A two-dimensional donor with Rashba coupling, in a Zeeman field

In effective atomic units, H = ½p² + 0.25(σ_xp_y − σ_yp_x) − σ_z − 1/r, with Pauli matrices σ. Enclose E, the second level with J_z = L_z + σ_z/2 = 1/2, in the 2D continuum.

Bounds are rounded outwards (lower ones down, upper ones up), and each ε up to which W ≥ 0 is proved is rounded down. Gaps and percentages come from the printed numbers.

Without the attraction, H₀ has the lowest band ½p² − √((0.25p_y)² + (0.25p_x)² + 1²). At its minimum the spin lies along the field, and the energy is E₀ = −1.

Giving 0.465p² to the attraction puts its second level in this sector, n = 3/2, at −(2/9)/0.93. Then the band of H₀ − 0.465p² starts at −1. Together, E ≥ −1.2390.

To prove E ≥ ε, show that H − ε has at most one negative eigenvalue. For a share t of the kinetic energy, write H − ε = [t(p² + λ²)/2 − 1/r] + W. The bracket is diagonal in the Sturmians, which are Coulomb functions with the common exponent λ and ⟨1/r⟩ = 1. Its entries are tλn − 1, with n = radial nodes + |m| + ½, so only the first few are negative. If W ≥ 0, then W ≥ WP(PWP)⁻¹PW for any projector P (Aronszajn), and with P on a few Sturmians that leaves a finite matrix.

Now P takes all Sturmians with n ≤ N. The upper bound is Rayleigh–Ritz's in the same shells, with its own λ, and both are checked in interval arithmetic.
N | functions | λ | t | lower | upper | gap/binding | seconds, given λ
3/2 | 3 | 0.7 | 0.94 | −1.2348 | −1.2220 | 0.055 | 0.01
5/2 | 5 | 0.7 | 0.94 | −1.23233 | −1.23039 | 0.0084 | 0.01
9/2 | 9 | 1 | 0.46 | −1.231372 | −1.231323 | 2.1e-4 | 0.009
13/2 | 13 | 1 | 0.46 | −1.23134885 | −1.23134840 | 1.9e-6 | 0.009
19/2 | 19 | 1 | 0.46 | −1.23134852886 | −1.23134852789 | 4.2e-9 | 0.01
The binding energy obeys 0.23134852789 ≤ E₀ − E ≤ 0.23134852886, and relative gaps use its lower end. The earlier lower bound falls short of the best upper one by 3.3% (shared kinetic energy).

At N = 9/2 and λ = 1, a small t leaves more Sturmians with tλn < 1, and a large t makes W ≥ 0 fail sooner:
t | 1/(tλ) | W ≥ 0 is proved up to ε = | lower
0.05 | 20.0 | −1.0250 | none found
0.1 | 10.0 | −1.0500 | none found
0.3 | 3.33 | −1.1500 | −1.231444
0.46 | 2.17 | −1.2300 | −1.231372
0.72 | 1.39 | −1.3600 | −1.361

The best Ritz function's moments (uncertified) are ⟨1/r⟩ ≈ 0.458, ⟨r⟩ ≈ 3.37, ⟨σ_xp_y − σ_yp_x⟩ ≈ −0.0745 and ⟨σ_z⟩ ≈ 0.993. The weights of abs(m) = 0 and 1 are 0.9965 and 0.0035.

Other levels, bounded the same way:
sector | level | lower | upper | level − E ≥ | ≤
J_z = −1/2 | 1 | −1.34135 | −1.34134 | −0.11001 | −0.10999
J_z = 3/2 | 1 | −1.23459 | −1.23458 | −0.00325 | −0.00323
J_z = −3/2 | 1 | −1.08574 | −1.08573 | 0.14560 | 0.14562
J_z = 1/2 | 1 | −3.03706 | −3.03705 | −1.80572 | −1.80570

Varying the Zeeman field:
Zeeman field | E₀ | binding at least | at most
0 | −0.03125 | 0.24621 | 0.24622
0.5 | −0.5 | 0.23724 | 0.23726
1 | −1 | 0.23134 | 0.23135
2 | −2 | 0.22745 | 0.22746
4 | −4 | 0.22510 | 0.22511